The binding threshold of a well with an algebraic tail in three dimensions

(a) A particle in three dimensions has H = −∇² + V with V = gP and P = −1/(1 + r²)² + (3/2)/(1 + r²)³ (ħ²/2m = 1). Enclose the coupling g* > 0 above which it has a negative level with angular momentum ℓ = 1.
(b) As in (a), with ℓ = 3.

Bounds are rounded outwards (lower ones down, upper ones up). Gaps and percentages come from the rounded numbers as printed.

(a) Writing ψ = rYf(r), with Y a spherical harmonic, makes f a radial function in 5 dimensions, with ∇²f = f″ + 4f′/r and weight r⁴. Put y = 1/(1 + r²) ∈ (0, 1], so that y′ = −2ry², r² = 1/y − 1 and P = 3y³/2 − y². For real W(r), integrating ‖f′ + Wf‖² by parts gives H = A†A + U, with A = d/dr + W and U = V + div W − W², where div W = W′ + 4W/r. As A†A ≥ 0, H ≥ inf U, and a number lies under U if the difference can be written with no negative term. If U ≥ 0 at some g, nothing binds there or at any smaller g.

At g = 19, W = 2ry has
  div W = 6y + 4y² and W² = 4y − 4y²
  U = 2y − 11y² + 57y³/2 = (57/2)y(y − 11/57)² + 107y/114 ≥ 0
so g* ≥ 19.

At g = 34, W = r(3y − 5y²) has
  div W = 9y + y² − 20y³ and W² = 9y − 39y² + 55y³ − 25y⁴
  U = 6y² − 24y³ + 25y⁴ = 24y²(y − 1/2)² + y⁴ ≥ 0
so g* ≥ 34.

At g = 36, W = r(3y − 9y²/2 − y³) has
  div W = 9y + 3y²/2 − 17y³ − 6y⁴ and W² = 9y − 36y² + 165y³/4 − 21y⁴/4 − 8y⁵ − y⁶
  U = 3y²/2 − 17y³/4 − 3y⁴/4 + 8y⁵ + y⁶ = y³(y − 1/2)²(9 + y) + 8y²(y − 13/32)² + 23y²/128 ≥ 0
so g* ≥ 36.

Take f = (1 − y)φ with φ = y^(3/2). Averaging over the normalized φ², ⟨yⁿ⁺¹⟩/⟨yⁿ⟩ = (2n + 1)/(2(n + 3)), so ⟨y⟩ = 1/6, ⟨y²⟩ = 1/16, ⟨y³⟩ = 1/32, ⟨y⁴⟩ = 7/384 and ⟨y⁵⟩ = 3/256. Then
  kinetic = ⟨9y − 39y² + 55y³ − 25y⁴⟩ = 3/2 − 39/16 + 55/32 − 175/384 = 125/384
  potential/g = ⟨−y² + 7y³/2 − 4y⁴ + 3y⁵/2⟩ = −1/16 + 7/64 − 7/96 + 9/512 = −13/1536
so it binds once g > (125/384)/(13/1536) = 500/13, and g* ≤ 500/13 < 38.47.

So 36.00 ≤ g* ≤ 38.47, a gap of 6.7% of g* itself. Numerically (uncertified) g* ≈ 37.126. On the same scale the lower bounds 19.00, 34.00 and 36.00 miss it by 49%, 8.4% and 3.0%, and the upper by 3.6%.

(b) Writing ψ = r³Yf(r), with Y a spherical harmonic, makes f a radial function in 9 dimensions, with ∇²f = f″ + 8f′/r and weight r⁸. For real W(r), integrating ‖f′ + Wf‖² by parts gives H = A†A + U, with A = d/dr + W and U = V + div W − W², where div W = W′ + 8W/r.

At g = 100, W = 5ry has
  div W = 35y + 10y² and W² = 25y − 25y²
  U = 10y − 65y² + 150y³ = 150y(y − 13/60)² + 71y/24 ≥ 0
so g* ≥ 100.

At g = 141, W = r(7y − 10y²) has
  div W = 49y − 36y² − 40y³ and W² = 49y − 189y² + 240y³ − 100y⁴
  U = 12y² − 137y³/2 + 100y⁴ = 100y²(y − 137/400)² + 431y²/1600 ≥ 0
so g* ≥ 141.

Take f = (1 − y)φ with φ = y^(5/2). Averaging over the normalized φ², ⟨yⁿ⁺¹⟩/⟨yⁿ⟩ = (2n + 1)/(2(n + 5)), so ⟨y⟩ = 1/10, ⟨y²⟩ = 1/40, ⟨y³⟩ = 1/112, ⟨y⁴⟩ = 1/256 and ⟨y⁵⟩ = 1/512. Then
  kinetic = ⟨25y − 95y² + 119y³ − 49y⁴⟩ = 5/2 − 19/8 + 17/16 − 49/256 = 255/256
  potential/g = ⟨−y² + 7y³/2 − 4y⁴ + 3y⁵/2⟩ = −1/40 + 1/32 − 1/64 + 3/1024 = −33/5120
so it binds once g > (255/256)/(33/5120) = 1700/11, and g* ≤ 1700/11 < 154.6.

So 141.0 ≤ g* ≤ 154.6, a gap of 9.4% of g* itself. Numerically (uncertified) g* ≈ 144.60. On the same scale the lower bounds 100.0 and 141.0 miss it by 31% and 2.5%, and the upper by 6.9%.